First hole band in a continuum model of twisted bilayer MoS₂ at 2°, with a 20 meV bias

Take a moiré period of 9.1 nm and a mass of 0.55 mₑ, rounded so that a wave p = (h, j), in reciprocal vectors 60° apart, costs 44|p|² = 44(h² + hj + j²) meV. Summing over g = (1, 0), (−1, 1), (0, −1), and with illustrative couplings, one valley's holes see −10 Σ cos(g·r + 128°) + 10 in layer 1 and −10 Σ cos(g·r − 128°) − 10 in layer 2. Tunnelling out of layer 2 multiplies by −18 Σ exp(iq·r), over q = (−1/3, −1/3), (2/3, −1/3), (−1/3, 2/3). Bloch vector k has p = k + G + K in layer 1 and k + G − K in layer 2, with K = (1/3, 1/3). G is any reciprocal vector. With bands E₁(k) ≤ E₂(k) ≤ …, bound the first one's width W and the gap Δ = min E₂ − max E₁, and test whether the band is topological.

Bounds not marked as approximate are rounded outwards (lower ones down, upper ones up), scaled squared distances up and margins down. Percentages and bounds on W and Δ come from the printed numbers.

The potential is at least −39.8 and the tunnelling at most 54 in norm, so H ≥ 44|p|² − 93.8. Using that on the waves beyond a cutoff, in the Schur complement, gives a lower matrix to set against Ritz's. At Γ and ±K, combine each wave with its turns by 120°, which takes (1, 0) to (−1, 1), and by 240°, weighted by 1, ωᵐ and ω²ᵐ, with ω = exp(2πi/3). H conserves this rotation index m, and the waves with |p|² ≤ 1/3 give these small matrices:

k | m | layer: diagonal entry | size of coupling | lowest level ≤ | with more waves
Γ | 0 | 1: 44/3 + 10 − 10 cos 128° ≈ 30.8233; 2: 44/3 − 10 − 10 cos 128° ≈ 10.8233 | 36 | −16.53 | [−18.57, −18.56]
Γ | 1 | 1: 44/3 + 10 − 10 cos 248° ≈ 28.413; 2: 44/3 − 10 − 10 cos 248° ≈ 8.413 | 18 | −2.17 | [−9.11, −9.10]
Γ | 2 | 1: 44/3 + 10 − 10 cos 8° ≈ 14.764; 2: 44/3 − 10 − 10 cos 8° ≈ −5.236 | 18 | −15.82 | [−17.51, −17.50]
K | 0 | 1: 44/3 + 10 − 10 cos 128° ≈ 30.82; 2: −10 | 18√3 | −26.85 | [−28.46, −28.45]
K | 1 | 1: 44/3 + 10 − 10 cos 8° ≈ 14.764 | – | 14.77 | [−1.89, −1.88]
K | 2 | 1: 44/3 + 10 − 10 cos 248° ≈ 28.413 | – | 28.42 | [1.92, 1.93]
−K | 0 | 1: 10; 2: 44/3 − 10 − 10 cos 128° ≈ 10.82 | 18√3 | −20.76 | [−23.33, −23.32]
−K | 1 | 2: 44/3 − 10 − 10 cos 8° ≈ −5.236 | – | −5.23 | [−14.93, −14.92]
−K | 2 | 2: 44/3 − 10 − 10 cos 248° ≈ 8.413 | – | 8.42 | [−5.12, −5.11]

In the whole zone |k| ≤ 1/√3, and one lower matrix serves for all levels below 0 if the omitted waves lie higher:

waves | omitted waves at least | upper − lower for E₁ and E₂ at the corners
24 | 44(√(13/3) − 1/√3)² − 93.8 ≈ 6 | up to about 37
42 | 44(√(19/3) − 1/√3)² − 93.8 ≈ 72 | up to about 0.015
72 | 44(√(31/3) − 1/√3)² − 93.8 ≈ 212 | up to about 1.4×10⁻⁵

The rotations and a mirror with complex conjugation leave 1/6 of the zone, a triangle with corners Γ = (0, 0), K′ = (2/3, −1/3) and K = (1/3, 1/3) (K′ is equivalent to −K). Cut it into cells, and let μ ≤ E₁ be the lower matrix's least eigenvalue. For any point c, μ − 44|k − c|² is concave in k, so its least value at the corners bounds the whole cell. With rounded entries, four triangles give E₁ ≥ −29.15:

corners | μ there | c | 44 × squared distance to c | least difference
Γ, (1/3, −1/6), (1/6, 1/6) | −18.57, −22.90, −25.61 | (0.19, 0.12) | 3.23, 2.72, 0.08 | −25.69
(1/6, 1/6), (1/3, −1/6), K | −25.61, −22.90, −28.46 | (0.33, 0.21) | 1.57, 6.19, 0.69 | −29.15
(1/3, −1/6), (1/2, 0), K | −22.90, −26.05, −28.46 | (0.33, 0.21) | 6.19, 1.65, 0.69 | −29.15
(1/3, −1/6), K′, (1/2, 0) | −22.90, −23.33, −26.05 | (0.52, −0.04) | 3.28, 2.84, 0.06 | −26.18

From above, freeze each cell's lowest state at its centre. Its energy is convex in k, so the corners prove E₁ ≤ −17.48:

corners | frozen state's energy there
Γ, (1/6, −1/12), (1/6, 1/6) | −17.48, −19.95, −24.67
(1/6, −1/12), (1/3, −1/6), (1/6, 1/6) | −20.31, −21.61, −24.03
(1/6, 1/6), (1/3, −1/6), K | −25.45, −19.69, −27.64
(1/3, −1/6), K′, K | −21.14, −19.28, −25.10

E₂ is bounded from below like E₁, after adding to the lower matrix a large multiple of the projector on the centre's lowest state, which has rank one. Conversely, E₁ ≤ −28.4502 at K, E₁ ≥ −18.5639 at Γ and E₂ ≤ −17.5012 at Γ, so Δ ≤ 1.0627 and W ≥ 9.8863. The slack is the distance to that, as a share of it. Now bisect the worst cell repeatedly, each half keeping its parent's bound if that is better. Here the corner values and distances aren't rounded.

triangles, at most | min E₁ ≥ | max E₁ ≤ | min E₂ ≥ | W ≤ | slack | time
4 | −29.13 | −17.48 | −18.09 | 11.65 | 18% | 0.2 s
16 | −28.4529 | −18.5611 | −17.5169 | 9.8918 | 0.056% | 0.8 s

So 9.8863 ≤ W ≤ 9.8918 and 1.0442 ≤ Δ ≤ 1.0627 meV. The band is isolated, with Δ/W ≥ 0.10, and has m = 0, 0 and 0 at Γ, K and −K. Up to sign, their sum is the Chern number modulo 3, so that is a multiple of 3, perhaps zero.

As the tunnelling varies from its 18 meV, these are the lowest state's m and the least margin by which it lies below the next:

tunnelling | Γ | K | −K
2 | 2, by 14 | 0, by 26 | 1, by 12
5 | 2, by 14 | 0, by 26 | 1, by 8.2
12 | 2, by 6.1 | 0, by 25 | 0, by 0.97
30 | 0, by 13 | 0, by 30 | 0, by 21

So bands 1 and 2 touch at −K between 5 and 12, and at Γ between 12 and 30.